A lower bound worked in full for H₂POH⁺ with its H1–O–P–H2 dihedral at 150°, (3e, 3o)

The model geometry is C1, with these bond lengths in Å: P–O 1.57; O–H1 0.97; P–H2 1.40; P–H3 1.41. Angles: H2–P–O 104°, H3–P–O 113°, H1–O–P 124°. Dihedrals: H2–P–O–H1 −171°, H3–P–O–H1 −51°. From there the two halves turn rigidly about P–O, until the dihedral H1–O–P–H2 is 150°. H is the Coulomb Hamiltonian of 3 electrons in the 3 natural orbitals of a doublet CASSCF/cc-pVDZ solution, with 11 inner orbitals kept full.

Orbitals (main atomic weights):
1: σ(P–O); O 2p 64%, P 3p 21%
2: on P; P 3p 70%, P 3s 14%
3: σ*(P–O); P 3p 42%, O 2p 16%, non-valence 25%

With E_pq = Σ_σ a†_pσ a_qσ, and leaving out the constant energy of the nuclei and inner orbitals, H = Σ h_pq E_pq + ½ Σ (pq|rs)(E_pq E_rs − δ_qr E_ps). The integrals below, rounded to whole millihartrees (mEh), define this finite model, whose lower bounds say nothing about the continuum. Those not related to them by permutation symmetry are zero.
h₁₁ = −2127, h₂₂ = −1391, h₃₃ = −1097, h₁₂ = −43, h₁₃ = −95, h₂₃ = −108
(11|11) = 711, (22|22) = 474, (33|33) = 690, (11|22) = 365, (11|33) = 677, (22|33) = 394
(12|12) = 34, (13|13) = 173, (23|23) = 38
(11|12) = 66, (11|13) = 129, (11|23) = 85, (12|13) = 61, (12|22) = −29, (12|23) = 14, (12|33) = 55, (13|22) = −27, (13|23) = 39, (13|33) = 127, (22|23) = −13, (23|33) = 76

Enclose its lowest doublet energy E by a trial state and a certificate short enough to check.

Energy bounds are rounded outwards (lower ones down, upper ones up), and floors on eigenvalues and the certificate's constant are rounded down. Gaps come from the printed energies.

The determinant Φ with occupations |210⟩ has E₀ = 2h₁₁ + h₂₂ + (11|11) + 2(11|22) − (12|12) = −4238. These orthogonal functions have its spin:
E₃₁²Φ/2, with coupling to Φ (13|13) = 173, lies −2h₁₁ + 2h₃₃ − (11|11) + (33|33) − 2(11|22) + 2(22|33) + (12|12) − (23|23) = 2093 above it
E₂₁E₃₁Φ, with coupling to Φ (12|13) = 61, lies −2h₁₁ + h₂₂ + h₃₃ − (11|11) + (22|22) − 2(11|22) + 2(22|33) + (12|12) − (23|23) = 1583 above it
E₃₁E₃₂Φ, with coupling to Φ (13|23) = 39
On Φ and these, H − E₀ has the lower triangle [0; 173, 2093; 61, −45, 1583; 39, −28, −14, 1788]. The coefficients 1, −0.08, −0.04, −0.02 give E ≤ −4238 − 17.8768/1.0084 ≤ −4255.72. Full CI, which is numerically exact, gives E ≤ −4255.997, so the correlation energy E₀ − E is 17.997 mEh.

On 3 electrons, H is a sum over pairs of K = (h + h′)/2 + v, where h and h′ act on the pair's two electrons and v is their repulsion. A doublet has on average 1.5 singlet and 1.5 triplet pairs. Each costs at least K's lowest eigenvalue for its spin (the D condition). The normalized pair 11 has 2×(−2127)/2 + 711 = −1416.0, and 12 has (−2127 − 1391)/2 + 365 ± 34. Here are K's blocks, as rounded lower triangles, each with a floor on its eigenvalues that was proved by exact elimination.
Singlet 11, 12, 13, 22, 23, 33: [−1416.0; 62.9, −1360.0; 115.3, 92.0, −762.0; 34.0, −71.4, 19.8, −917.0; 86.3, −60.5, 72.5, −94.8, −812.0; 173.0, 55.2, 112.4, 38.0, 31.1, −407.0] ≥ −1496.5
Triplet 12, 13, 23: [−1428.0; −30.0, −1108.0; 88.5, −5.5, −888.0] ≥ −1444.6
So E ≥ −1.5×1496.5 − 1.5×1444.6 ≥ −4411.7, a gap of 865% of the correlation energy.

Holes give the Q condition. The full shell has the Fock elements F₁₁ = −2127 + 711 + 2×365 − 34 + 2×677 − 173 = 461, F₂₂ = −1391 + 474 + 2×365 − 34 + 2×394 − 38 = 529, F₃₃ = −1097 + 690 + 2×677 − 173 + 2×394 − 38 = 1524, F₁₂ = 65, F₁₃ = 93 and F₂₃ = 64, and the energy tr(h + F) = −2101. Its 3 holes have −F for h and the same repulsion, and form 1.5 singlet and 1.5 triplet pairs.
Singlet 11, 12, 13, 22, 23, 33: [250.0; 47.4, −96.0; 116.7, 114.0, −142.5; 34.0, −87.0, 19.8, −55.0; 86.3, −59.5, 61.5, −63.6, −594.5; 173.0, 55.2, 113.8, 38.0, 62.2, −834.0] ≥ −884.8
Triplet 12, 13, 23: [−164.0; −8.0, −488.5; 87.5, −16.5, −670.5] ≥ −686.4
So E ≥ −2101 − 1.5×884.8 − 1.5×686.4 = −4457.8, a gap of 1121%.

Subtracting squares first does better. Let γ_pq = ⟨E_pq⟩ and Γ_pq,rs = Σ_στ ⟨a†_pσ a†_qτ a_sτ a_rσ⟩ = Γ_qp,sr = Γ_rs,pq in a real state, so that ⟨H⟩ = Σ h_pq γ_pq + ½ Σ (pr|qs) Γ_pq,rs. ‖B‖² is ⟨B†B⟩ summed over any spin components, P†_pq = a†_p↑a†_q↓ + a†_q↑a†_p↓ (one term if p = q), and σ_pq = a†_p σ a_q with Pauli's matrices.
s₁ = ‖P†₁₁ + 0.45P†₁₃ + 0.09P†₃₃ + 0.04P†₂₃‖² = 1.4163 − 1.2025γ₁₁ − 0.0016γ₂₂ − 0.2122γ₃₃ − 0.036γ₁₂ − 0.981γ₁₃ − 0.0072γ₂₃ + 0.5Γ₁₁,₁₁ + 0.2025Γ₁₃,₁₃ + 0.2025Γ₁₃,₃₁ + 0.0016Γ₂₃,₂₃ + 0.0016Γ₂₃,₃₂ + 0.00405Γ₃₃,₃₃ + 0.9Γ₁₁,₁₃ + 0.08Γ₁₁,₂₃ + 0.09Γ₁₁,₃₃ + 0.036Γ₁₃,₂₃ + 0.036Γ₁₃,₃₂ + 0.081Γ₁₃,₃₃ + 0.0072Γ₂₃,₃₃
s₂ = ‖P†₁₃ + 0.48P†₁₂ + 0.02P†₂₃‖² = 2.4616 − 1.2304γ₁₁ − 0.2308γ₂₂ − 1.0004γ₃₃ − 0.04γ₁₂ − 0.0192γ₁₃ − 0.96γ₂₃ + 0.2304Γ₁₂,₁₂ + 0.2304Γ₁₂,₂₁ + Γ₁₃,₁₃ + Γ₁₃,₃₁ + 0.0004Γ₂₃,₂₃ + 0.0004Γ₂₃,₃₂ + 0.96Γ₁₂,₁₃ + 0.0192Γ₁₂,₂₃ + 0.96Γ₁₂,₃₁ + 0.0192Γ₁₂,₃₂ + 0.04Γ₁₃,₂₃ + 0.04Γ₁₃,₃₂
s₃ = ‖P†₁₁ + 0.22P†₁₂ + 0.09P†₃₃ + 0.05P†₂₃‖² = 1.1099 − 1.0484γ₁₁ − 0.0509γ₂₂ − 0.0106γ₃₃ − 0.44γ₁₂ − 0.022γ₁₃ − 0.009γ₂₃ + 0.5Γ₁₁,₁₁ + 0.0484Γ₁₂,₁₂ + 0.0484Γ₁₂,₂₁ + 0.0025Γ₂₃,₂₃ + 0.0025Γ₂₃,₃₂ + 0.00405Γ₃₃,₃₃ + 0.44Γ₁₁,₁₂ + 0.1Γ₁₁,₂₃ + 0.09Γ₁₁,₃₃ + 0.022Γ₁₂,₂₃ + 0.022Γ₁₂,₃₂ + 0.0396Γ₁₂,₃₃ + 0.009Γ₂₃,₃₃
s₄ = ‖σ₁₁ + 0.19σ₁₂‖² = 3γ₁₁ + 0.1083γ₂₂ + 1.14γ₁₂ − 3Γ₁₁,₁₁ − 0.0722Γ₁₂,₁₂ − 0.0361Γ₁₂,₂₁ − 1.14Γ₁₁,₁₂
s₅ = ‖P†₂₂ + 0.57P†₁₁ + 0.05P†₃₃‖² = 1.3274 − 0.3249γ₁₁ − γ₂₂ − 0.0025γ₃₃ + 0.16245Γ₁₁,₁₁ + 0.5Γ₂₂,₂₂ + 0.00125Γ₃₃,₃₃ + 0.57Γ₁₁,₂₂ + 0.0285Γ₁₁,₃₃ + 0.05Γ₂₂,₃₃
s₆ = ‖σ₃₃ + 0.41σ₂₃‖² = 3.5043γ₃₃ − 0.3362Γ₂₃,₂₃ − 0.1681Γ₂₃,₃₂ − 3Γ₃₃,₃₃ − 2.46Γ₂₃,₃₃

In ⟨H⟩ − 345s₁ − 112.3s₂ − 649s₃ − 88s₄ − 55.8s₅ − 81.9s₆, these coefficients change:
constant: −1.4163×345 − 2.4616×112.3 − 1.1099×649 − 1.3274×55.8 ≥ −1559.46
γ₁₁: −2127 + 1.2025×345 + 1.2304×112.3 + 1.0484×649 − 3×88 + 0.3249×55.8 ≈ −1139.42
γ₂₂: −1391 + 0.0016×345 + 0.2308×112.3 + 0.0509×649 − 0.1083×88 + 55.8 ≈ −1285.23
γ₃₃: −1097 + 0.2122×345 + 1.0004×112.3 + 0.0106×649 + 0.0025×55.8 − 3.5043×81.9 ≈ −1191.43
γ₁₂: −86 + 0.036×345 + 0.04×112.3 + 0.44×649 − 1.14×88 ≈ 116.15
γ₁₃: −190 + 0.981×345 + 0.0192×112.3 + 0.022×649 ≈ 164.88
γ₂₃: −216 + 0.0072×345 + 0.96×112.3 + 0.009×649 ≈ −99.87
Γ₁₁,₁₁: 355.5 − 0.5×345 − 0.5×649 + 3×88 − 0.16245×55.8 ≈ 113.44
Γ₁₂,₁₂: 365 − 0.2304×112.3 − 0.0484×649 + 0.0722×88 ≈ 314.07
Γ₁₂,₂₁: 34 − 0.2304×112.3 − 0.0484×649 + 0.0361×88 ≈ −20.11
Γ₁₃,₁₃: 677 − 0.2025×345 − 112.3 ≈ 494.84
Γ₁₃,₃₁: 173 − 0.2025×345 − 112.3 ≈ −9.16
Γ₂₂,₂₂: 237 − 0.5×55.8 = 209.1
Γ₂₃,₂₃: 394 − 0.0016×345 − 0.0004×112.3 − 0.0025×649 + 0.3362×81.9 ≈ 419.32
Γ₂₃,₃₂: 38 − 0.0016×345 − 0.0004×112.3 − 0.0025×649 + 0.1681×81.9 ≈ 49.55
Γ₃₃,₃₃: 345 − 0.00405×345 − 0.00405×649 − 0.00125×55.8 + 3×81.9 ≈ 586.6
Γ₁₁,₁₂: 132 − 0.44×649 + 1.14×88 = −53.24
Γ₁₁,₁₃: 258 − 0.9×345 = −52.5
Γ₁₁,₂₂: 34 − 0.57×55.8 ≈ 2.19
Γ₁₁,₂₃: 122 − 0.08×345 − 0.1×649 = 29.5
Γ₁₁,₃₃: 173 − 0.09×345 − 0.09×649 − 0.0285×55.8 ≈ 81.95
Γ₁₂,₁₃: 170 − 0.96×112.3 ≈ 62.19
Γ₁₂,₂₃: 28 − 0.0192×112.3 − 0.022×649 ≈ 11.57
Γ₁₂,₃₁: 122 − 0.96×112.3 ≈ 14.19
Γ₁₂,₃₂: −54 − 0.0192×112.3 − 0.022×649 ≈ −70.43
Γ₁₂,₃₃: 78 − 0.0396×649 ≈ 52.3
Γ₁₃,₂₃: 110 − 0.036×345 − 0.04×112.3 ≈ 93.09
Γ₁₃,₃₂: 78 − 0.036×345 − 0.04×112.3 ≈ 61.09
Γ₁₃,₃₃: 254 − 0.081×345 ≈ 226.06
Γ₂₂,₃₃: 38 − 0.05×55.8 = 35.21
Γ₂₃,₃₃: 152 − 0.0072×345 − 0.009×649 + 2.46×81.9 ≈ 345.15
Sharing each, unrounded, among its equal moments gives new integrals, and a new K.
Singlet 11, 12, 13, 22, 23, 33: [−912.55; 3.42, −918.36; 21.17, 13.23, −679.75; 2.19, 0.05, 19.80, −867.03; 20.86, 11.79, 106.13, −53.69, −769.46; 81.95, 36.98, 218.14, 35.21, 208.75, −18.22] ≥ −920.05
Triplet 12, 13, 23: [−878.15; −0.97, −661.43; −0.22, 45.04, −868.56] ≥ −878.16
So E ≥ −1559.46 − 1.5×920.05 − 1.5×878.16 ≥ −4256.78, a gap of 4.4%, and with the short trial state −4256.78 ≤ E ≤ −4255.72.

What each square buys, with the weights optimized afresh each time:
square | E ≥ with those up to it | E ≥ with all but it
s₁ | −4401.4 | −4325.4
s₂ | −4372.4 | −4271.8
s₃ | −4312.9 | −4360.5
s₄ | −4272.4 | −4312.9
s₅ | −4260.3 | −4271.8
s₆ | −4256.8 | −4260.3

A semidefinite program over all squares of aa, a†a† and a†a (DQG) certifies −4256.000 (a gap of 0.017%, in 0.01 s). Adding T1 and T2′, the sums of two squares of cubic operators whose three-electron terms cancel, gives −4255.998 (exact but for rounding).